Lowest level of an octomino with repulsive and attractive walls

· A · ·
B C D ·
E F G H

In the union of these 8 unit squares, a particle has the energy ∫|∇ψ|² + ∮αψ², so that ∂ψ/∂n + αψ = 0 on the boundary. Here α = −0.5 along the top of B; and α = 0.5 on every other wall. Bound the lowest eigenvalue λ, in the continuum, and decide its sign. Where is the coarse lower bound's slack?

Bounds are rounded outwards (lower ones down, upper ones up). Gaps come from the printed numbers.

A constant ψ gives λ ≤ (0.5×13 − 0.5×1)/8 = 3/4. Along a straight run of squares, the energy per unit probability is at least the lowest level of an interval with the same length and end coefficients.

direction | runs | length | α at the ends | level ≥
along x | A | 1 | 0.5, 0.5 | 0.921
along x | BCD | 3 | 0.5, 0.5 | 0.264
along x | EFGH | 4 | 0.5, 0.5 | 0.185
along y | ACF | 3 | 0.5, 0.5 | 0.264
along y | BE | 2 | −0.5, 0.5 | −0.25
along y | DG | 2 | 0.5, 0.5 | 0.426
along y | H | 1 | 0.5, 0.5 | 0.921

No square's two runs are cheaper than E's, so slicing gives λ ≥ −0.065.

From above, try a piecewise bilinear ψ with these corner values:

 ·  6  7  ·  ·
17 14 10  7  ·
11 14 12  8  4
 8 10  9  7  4

Summed over A to H, ∫|∇ψ|² = (220 + 90 + 64 + 88 + 112 + 88 + 82 + 76)/6 = 410/3 and ∫ψ² = (3184 + 7092 + 5656 + 3124 + 4216 + 4600 + 2956 + 1228)/36 = 8014/9. The integral of ψ² is 241 where α = −0.5 and 2881/3 where α = 0.5. So λ ≤ 4467/8014 ≤ 0.5574.

Hersch's method gives each shared edge its own number p, and adds p∫ψ² over that edge to the energy on one side and −p∫ψ² on the other, which changes nothing in total. Each square then separates into intervals with these Robin coefficients at their ends (α at walls), and λ is at least the lowest square's level. The table gives each interval's two coefficients and its ground state, with rounded constants and coordinates measured within the square, and adds up the exact levels, each rounded down.

square | x ends: ground state | y ends: ground state | level ≥
A | (0.5, 0.5): cos(0.960x − 0.48) | (−0.62, 0.5): cosh(0.669(1−y) + 0.97) | 0.921 − 0.448 = 0.473
B | (0.5, 0.42): cos(0.923x − 0.50) | (0.3, −0.5): cosh(0.612y + 0.54) | 0.852 − 0.375 = 0.477
C | (−0.42, 0.33): cosh(0.485(1−x) + 0.83) | (0.18, 0.62): cos(0.844y − 0.21) | −0.236 + 0.712 = 0.476
D | (−0.33, 0.5): sin(0.0688(1−x) + 0.14) | (0.04, 0.5): cos(0.687y − 0.058) | 0.004 + 0.472 = 0.476
E | (0.5, 0.01): cos(0.662x − 0.65) | (0.5, −0.3): sin(0.216y + 0.41) | 0.438 + 0.046 = 0.484
F | (−0.01, 0.31): cos(0.519x + 0.019) | (0.5, −0.18): cos(0.456y − 0.83) | 0.269 + 0.207 = 0.476
G | (−0.31, 0.62): sin(0.327(1−x) + 0.48) | (0.5, −0.04): cos(0.617y − 0.68) | 0.106 + 0.380 = 0.486
H | (−0.62, 0.5): cosh(0.669(1−x) + 0.97) | (0.5, 0.5): cos(0.960y − 0.48) | −0.448 + 0.921 = 0.473

Hence λ ≥ 0.473, set by A and H. Subdividing tightens this. Each row below uses the optimal p on its grid for the lower bound, and Rayleigh–Ritz with piecewise biquadratic functions for the upper one. The best trial state's kinetic energy is 0.209. Graded parts grow as 1:3:5:… from both ends.

parts per side | numbers p | functions | lower | upper | gap/kinetic energy | time
1 | 9 | 47 | 0.478 | 0.509 | 15% | 7 ms
2 equal | 50 | 157 | 0.491 | 0.505 | 6.7% | 10 ms
4 graded | 228 | 569 | 0.4991 | 0.5029 | 1.8% | 30 ms
8 graded | 968 | 2161 | 0.50150 | 0.50249 | 0.47% | 90 ms
16 graded | 3984 | 8417 | 0.50216 | 0.50242 | 0.12% | 0.4 s

The attraction is too weak to pull λ below zero, which the printed certificate is the first to prove.

With undivided squares, the best p makes all 8 levels equal, and their Lagrange multipliers act as probabilities. On the best trial state the 8 inequalities have a total slack of 0.50242 − 0.478 ≈ 0.024. The shares, uncertified, are:

square | multiplier | trial probability | slack
B | 28.4% | 26.0% | 43.7%
C | 17.4% | 17.5% | 27.8%
F | 14.1% | 14.0% | 1.5%
E | 13.6% | 13.9% | 1.0%
D | 8.3% | 9.0% | 0.8%
A | 7.4% | 8.3% | 22.3%
G | 8.0% | 8.3% | 1.2%
H | 2.8% | 3.0% | 1.7%